Glauber dynamics of a soft Widom–Rowlinson mixture on the sawtooth chain

Every site of the sawtooth chain (each base site has 2 base bonds and 2 slanted bonds; each tip site has 2 slanted bonds) has a particle A or B, or none (0). A configuration's weight has a factor 1/3 per base bond that joins A to B, 0 per slanted bond that joins A to B and 2/3 per particle on tip sites. At rate 1 each site is redrawn given the rest. Bound the generator's least nonzero decay rate Δ, for all large periodic systems whose length is a multiple of 6 cells.

All bounds and ranges are rounded outwards (lower limits down, upper ones up). The percentage width comes from the printed bounds.

Dobrushin's bound. A one-site difference between two coupled copies heals at rate 1. It spreads to a neighbour no faster than its influence, the total variation by which it changes that neighbour's law. So Δ ≥ 1 − Σ influence. Throughout, outside neighbours are treated as independent, even if shared or adjacent, which only adds cases. A site's law, as one neighbour (the partner) changes, with one row for each value of its odds, up to symmetry:
other neighbours | odds A:0:B without the partner | odds if the partner is A, 0, B | influence
base site, base bond:
base A, slanted AB | 0:1:0 | 0:1:0, 0:1:0, 0:1:0 | 0
base 0, slanted 00 | 1:1:1 | 3:3:1, 1:1:1, 1:3:3 | 2/7
base A, slanted AA | 1:1:0 | 1:1:0, 1:1:0, 1:3:0 | 1/4
base A, slanted 0B | 0:3:1 | 0:9:1, 0:3:1, 0:3:1 | 3/20
base A, slanted 00 | 3:3:1 | 9:9:1, 3:3:1, 1:3:1 | 26/95
base site, slanted bond (largest only):
base A0, slanted B | 0:3:1 | 0:1:0, 0:3:1, 0:3:1 | 1/4
base 00, slanted 0 | 1:1:1 | 1:1:0, 1:1:1, 0:1:1 | 1/2
base AA, slanted A | 1:1:0 | 1:1:0, 1:1:0, 0:1:0 | 1/2
base A0, slanted 0 | 3:3:1 | 1:1:0, 3:3:1, 0:3:1 | 1/2
base AA, slanted 0 | 9:9:1 | 1:1:0, 9:9:1, 0:9:1 | 1/2
tip site, slanted bond:
slanted 0 | 2:3:2 | 2:3:0, 2:3:2, 0:3:2 | 2/5
slanted A | 2:3:0 | 2:3:0, 2:3:0, 0:1:0 | 2/5
Here weighting base and tip sites 6:5 multiplies each term by the neighbour's weight over the site's, and 1 − max(2·2/7 + (5/3)·2/5, (12/5)·1/2) is −5/21, so it fails.

Pairs. Minus the generator is a sum H of projectors hₓ = 1 − (conditional average over site x), which commute unless adjacent, so H² ≥ H + Σ{h,h′} over bonds. Also {h,h′} ≥ −c(th + h′/t) for any t > 0, with c the two sites' maximal correlation given the rest. The largest distinct values:
bond | their odds without each other | joint weights | c²
base | 1:1:0, 0:1:1 | [[0,3,1], [0,3,3], [0,0,0]] | 6²/(4·6·6·4) = 1/16
base | 3:3:1, 1:1:1 | [[9,9,3], [9,9,9], [1,3,3]] | 0.0626
base | 3:3:1, 1:3:3 | [[9,27,9], [9,27,27], [1,9,9]] | 0.0601
base | 1:1:1, 1:1:1 | [[3,3,1], [3,3,3], [1,3,3]] | 4/49
slanted | 1:1:0, 0:3:2 | [[0,3,0], [0,3,2], [0,0,0]] | 6²/(3·5·6·2) = 1/5
slanted | 9:9:1, 0:3:2 | [[0,27,0], [0,27,18], [0,3,2]] | 18/95
slanted | 3:3:1, 2:3:2 | [[6,9,0], [6,9,6], [0,3,2]] | 0.161
slanted | 3:3:1, 0:3:2 | [[0,9,0], [0,9,6], [0,3,2]] | 6/35
So c ≤ 2/7 on base bonds and 0.4473 on slanted bonds. Then weighting base and tip sites 4:3 multiplies each term by the neighbour's weight over the site's, and 1 − max(2·2/7 + (3/2)·0.4473, (8/3)·0.4473) is about −0.24, so it fails.

Clusters. A semidefinite program shares the products in H² among the bonds and the connected sets of k sites, so that each set's Σb{h,h′} + Σah is ≥ 0 for every boundary. Then Δ ≥ 1 − Σa, summed over the sets that contain a site, amid neighbours that do not exclude each other.
k | shapes | boundary cases | Δ ≥ (each a constant) | Δ ≥ (each a depends on the neighbours) | unknowns in the latter | seconds
2 | 2 | 71 | fails (≈ −0.22) | fails (≈ −0.073) | 58 | 0.07
3 | 4 | 446 | 0.0694 | 0.148 | 268 | 2
Without the positive products of non-neighbours, k = 3 gives 0.147.

Upper bound. Δ ≤ ⟨H²⟩/⟨H⟩ for any test function. Take Σεₓuₓ, with u = 1, 0, −1 on A, 0, B and ε of one sign, of size 4:3 on base and tip sites. With dₓ = hₓuₓ, the ratio is 1 + 2Σ_bonds Re(ε*ε′)⟨dd′⟩/Σ_sites |ε|²⟨d²⟩. Each average lies between its extremes over all boundary conditions of a surrounding patch:
patch | ⟨d²⟩ base | ⟨d²⟩ tip | ⟨dd′⟩ base | ⟨dd′⟩ slanted | Δ ≤
7 sites (0.03 s) | 0.305 to 0.32 | 0.318 to 0.325 | −0.0451 to −0.0396 | −0.0875 to −0.0814 | 0.357
10 sites (0.06 s) | 0.308 to 0.31 | 0.321 to 0.325 | −0.0424 to −0.0402 | −0.0843 to −0.0827 | 0.334
12 sites (0.3 s) | 0.3089 to 0.3094 | 0.3231 to 0.3234 | −0.0411 to −0.0407 | −0.084 to −0.0836 | 0.324
Per cell, the last is 1 + (−32·0.0407 − 48·0.0836)/(16·0.3094 + 9·0.3234). So 0.148 ≤ Δ ≤ 0.324, a width of 54% of the upper bound.